A Delsarte–Yudin test of 7 mutually unbiased real bases in dimension 16 as a ground state of 1/(r² + 2) on ℝP¹⁵

N = 112 undirected axes in ℝ¹⁶ act as classical particles. Two at an angle θ have the distance r = sin θ. The energy E sums 1/(r² + 2) over all 6216 pairs, and E₀ is its minimum. The candidate is 7 of the 9 mutually unbiased bases that are known to exist here.

Bounds are rounded outwards (lower ones down, upper ones up). Unlike other decimals, differences from a bound (also as percentages) use its printed value.

A vector is orthogonal to the 15 others of its basis, and has squared overlap 1/16 with the 96 in other bases.

With t = cos²θ, a pair has f(t) = 1/(3 − t). The zonal polynomials of ℝP¹⁵ are P₁ = (16t − 1)/15, P₂ = (120t² − 36t + 1)/85, P₃ = (704t³ − 440t² + 60t − 1)/323, … Decimals are calculated from unrounded values, and then rounded.
t | partners n | f | P₁ | P₂ | P₃
0 | 15 | 1/3 | −1/15 | 1/85 | −1/323
1/16 | 96 | 16/47 | 0 | −5/544 | 77/20672
So E/N = ½ Σ n f = 1771/94. The candidate's structure factors S_k = 1 + Σ n P_k are S₁ = 0, S₂ = 5/17, S₃ = 847/646, so it's a 1-design. Any configuration's S_k are sums of squares, and for h = Σ c_k P_k,
2E/N = 112c₀ − h(1) + Σ n (f − h) + Σ_(k≥1) c_k S_k.
A bound needs h ≤ f and c₁, c₂, … ≥ 0.

Interpolating f at its own 0, 1/16, 1/16 gives Newton coefficients 1/3, 16/141, 256/6627, and h = 6773/19881 + (254/2209) P₁ + (544/19881) P₂. It proves E₀/N ≥ 18.836401, and misses the candidate by (c₂S₂)/2 ≈ 0.00402.

With S₁ = 0 the 111 partners have the mean t = 2/37, so Jensen's inequality suggests a tangent there. At t = 2/37, f = 37/109 and f′ = 1369/11881, so the tangent is h = 64713/190096 + (20535/190096) P₁. The slack f − h = (1369/11881)(t − 2/37)²/(3 − t) is nonnegative on [0, 1). Hence E₀/N ≥ (112c₀ − h(1))/2 = (112 × 64713/190096 − 5328/11881)/2, and
18.839449 ≤ E₀/N ≤ 18.840426.

These bounds differ by 0.000977, which is 1.4% of the 0.0684 saved over random positions. Of the slack, 86.2% comes from t = 0 and 13.8% from t = 1/16. The best of 20 numerical descents stops 0.00095 per particle above the candidate, so its optimality is left open here.